Three bosons in a triple well, in one dimension

Three bosons (ħ = m = 1) move in the continuum on the whole line, in the potential v(x) = −6/cosh²(x + 3) − 5.5/cosh²(x) − 5/cosh²(x − 3). They have the Gaussian repulsion w(r) = exp(−r²). E is the lowest level, and E′ the second level.

Bounds, including those on v, orbital energies and Onsager's cost, are rounded outwards (lower ones down, upper ones up). Gaps and the percentage recovered come from the printed numbers.

Cutting the line at ±7 with Neumann conditions can only lower E, and v ≥ −0.009 outside. With one, two or three particles out there, their repulsion dropped and the rest bounded as below, the energy is at least −8.823 − 0.009 = −8.832, −4.586 − 2 × 0.009 = −4.604 or −3 × 0.009 = −0.027. So a lower bound for |x| < 7 holds on the whole line, up to −8.832.

Inside the cuts, orbitals 1 to 7 have energies of at least −4.586, −4.241, −3.739, −2.356, −1.982, −1.517, −0.759. Dropping w gives E ≥ −3 × 4.586 = −13.758.

Onsager: w is positive definite, so the three particles with countercharges 1.3, 0.9 and 0.3 at −3, 0 and 3 have energy ≥ 0, self-terms included. In place of their repulsion, v gains 1.3w(|x + 3|) + 0.9w(|x|) + 0.3w(|x − 3|), at a cost of ½(3 + 1.3² + 0.9² + 0.3²)w(0) + 1.44w(3) + 0.39w(6) ≤ 2.796. The new levels inside the cuts give E ≥ −3 × 3.544 − 2.796 = −13.428, recovering 31% of w's effect (about 1.08).

A preliminary trial state gives E ≤ −12.67. Bazley's inequality w ≥ P[P(w + c)⁻¹P]⁻¹P − c holds for any projection P and shift c > 0. If P keeps the orbital products with energy under the cutoff −12.67 + 3c, all others stay at or above −12.67, and a finite matrix gives the bound. Projected singly, the pairs in the orbitals (1,1,1), even or odd under exchange, would trade means for harmonic means:
pair | number | ⟨w⟩ | 1/⟨1/(w + 0.3)⟩ − 0.3
(1,1) even | 3 | 0.736 | 0.628
First order is about −13.758 + 3 × 0.736 ≈ −11.550. The cutoff −11.77 keeps eight states and gives −12.762. The best trial state's main configurations in the first eight orbitals have these uncertified weights.
orbitals | energy | in that matrix's lowest state | in the best trial state
(1,1,2) | −2 × 4.586 − 4.241 = −13.413 | 0.9744 | 0.9670
(1,1,1) | −3 × 4.586 = −13.758 | 0.0247 | 0.0236
(1,2,3) | −4.586 − 4.241 − 3.739 = −12.566 | 0.0005 | 0.0030
(1,2,2) | −4.586 − 2 × 4.241 = −13.068 | 0.0003 | 0.0024
(1,2,7) | −4.586 − 4.241 − 0.759 = −9.586 | left out | 0.0011
(2,4,5) | −4.241 − 2.356 − 1.982 = −8.579 | left out | 0.0004
(2,4,4) | −4.241 − 2 × 2.356 = −8.953 | left out | 0.0004
all others | – | 0.0001 | 0.0021

Rayleigh–Ritz with walls at ±7 gives upper bounds, and gaps are relative to w's effect, 1.08.
c | cutoff | Neumann states | lower | upper | gap | time
0.3 | −11.77 | 8 | −12.77 | −12.66 | 10% | 40 ms
1 | −9.67 | 26 | −12.707 | −12.663 | 4.1% | 50 ms
2 | −6.67 | 100 | −12.6799 | −12.6748 | 0.47% | 60 ms
3 | −3.67 | 257 | −12.6771 | −12.6759 | 0.11% | 90 ms
5 | 2.33 | 831 | −12.676330 | −12.676262 | 0.0063% | 0.41 s
So −12.676330 ≤ E ≤ −12.676262. The trial state has ⟨Σw⟩ ≈ 0.724 and largest natural occupations 2.129, 0.868, 0.003, under 0.001, with 1.96, 1.03 and 0.01 particles nearest to x = −3, 0 and 3.

The same method encloses the other states.
state | bound without w (inside the cuts) | main orbitals and weight | lower | upper | minus E
second level | −13.413 | (1,2,3), 90% | −12.5600963 | −12.5600890 | [0.1161657, 0.1162410]
third level | −13.068 | (1,2,2), 92% | −12.325948 | −12.325890 | [0.350314, 0.350440]

Other repulsions give:
w | E | E′ − E
0.1 exp(−r²) | [−13.53708, −13.53701] | [0.20487, 0.20498]
0.25 exp(−r²) | [−13.25657, −13.25639] | [0.08732, 0.08775]
0.5 exp(−r²) | [−13.04590, −13.04549] | [0.34053, 0.34127]
1.5 exp(−r²) | [−12.54751, −12.54743] | [0.22953, 0.23131]